Temple and Schur bounds for Cr₄ as a square with coupled diagonals

All 4 sites are Cr³⁺ (s = 3/2). H = Σ J Sᵢ·Sⱼ over 6 bonds (model values, cm⁻¹):
J = 20 on 2–4
J = 16 on 1–3
J = 10 on 1–4
J = 8 on 1–2, 2–3
J = 6 on 3–4
Bound E(S), the lowest energy of total spin S, and find the ground state's spin.

Bounds are rounded outwards (lower ones down, upper ones up), and the terms of Schur's sum are rounded up. Errors and differences come from the printed numbers.

With S(…) summing spins, H is H₀ = 16 S₁·S₃ + 20 S₂·S₄ + 8 S(1,3)·S(2,4) plus V = 2 S₁·S₄ − 2 S₃·S₄. If S(1,3) and S(2,4) have spins a and b, H₀ has Kambe's levels ε = 4 a(a+1) + 6 b(b+1) + 4 S(S+1) − 135. Piece by piece,
  2 S₁·S₄ ≥ −2×(3/2)×(3/2 + 1) = −7.5
  −2 S₃·S₄ ≥ −2×(3/2)×(3/2) = −4.5
So V ≥ −7.5 − 4.5 = −12.

By Weyl, a sector's nth level is at least its nth ε − 12; ρ is this bound for n = 2. Its first Kambe state has ⟨H⟩ = η ≥ E, where each bond of V adds J × projection factors × the dot product of the groups it joins. V's squared elements w to other states follow from 6j symbols, and only nonzero ones are listed. Temple gives E ≥ η − Σw/(ρ − η) if η < ρ. The Schur complement gives E ≥ L if L < ρ and Σ w/(ε − 12 − L) ≤ η − L.

S = 0, 4 multiplets: (a, b) = (0, 0) at ε = −135, (1, 1) at −115, (2, 2) at −75, (3, 3) at −15.
  η = −135 + 0 + 0 = −135, and ρ = −127.
  To (1, 1) at −115: w = (2 + 2)²×75/16 = 75
  Temple: E ≥ −135 − 75/8 ≥ −144.38.
  Schur: L = −140.54 works, as 75/13.54 ≤ 5.54 ≤ 5.54.

S = 1, 9 multiplets: (a, b) = (1, 0) at ε = −119, (0, 1) at −115, (1, 1) at −107, (2, 1) at −91, …
  η = −119 + 0 + 0 = −119, and ρ = −127.
  To (0, 1) at −115: w = (2 + 2)²×25/16 = 25
  To (2, 1) at −91: w = (2 + 2)²×5/2 = 40
  Temple fails, as η ≥ ρ.
  Schur: L = −129.72 works, as 25/2.72 + 40/26.72 ≤ 9.192 + 1.498 = 10.69 ≤ 10.72.

Diagonalization certifies −138.3045 ≤ E(0) ≤ −138.3044. Errors from that upper end, relative to η − E ≈ −135 + 138.3044 = 3.3044, with Schur and Ritz keeping the lowest Kambe states exactly:
  Weyl: ≥ −147 (263%)
  Temple: ≥ −144.38 (184%)
  1 state: ≥ −140.54 (68%), ≤ −135 (100%)
  2 states: ≥ −138.323 (0.56%), ≤ −138.228 (2.3%)
  3 states: ≥ −138.3045 (<0.01%), ≤ −138.3042 (<0.01%)
Second-order perturbation theory, −135 − 75/20 ≈ −138.75, is too low by 13% of η − E.

For other spins Weyl gives E(2) ≥ −103 from (1, 1), E(3) ≥ −63 from (2, 1), E(4) ≥ −7 from (2, 2), and no less for the rest. So S = 0 is lowest, by between −129.72 + 138.3044 = 8.5844 and −119 + 138.3045 = 19.3045 cm⁻¹.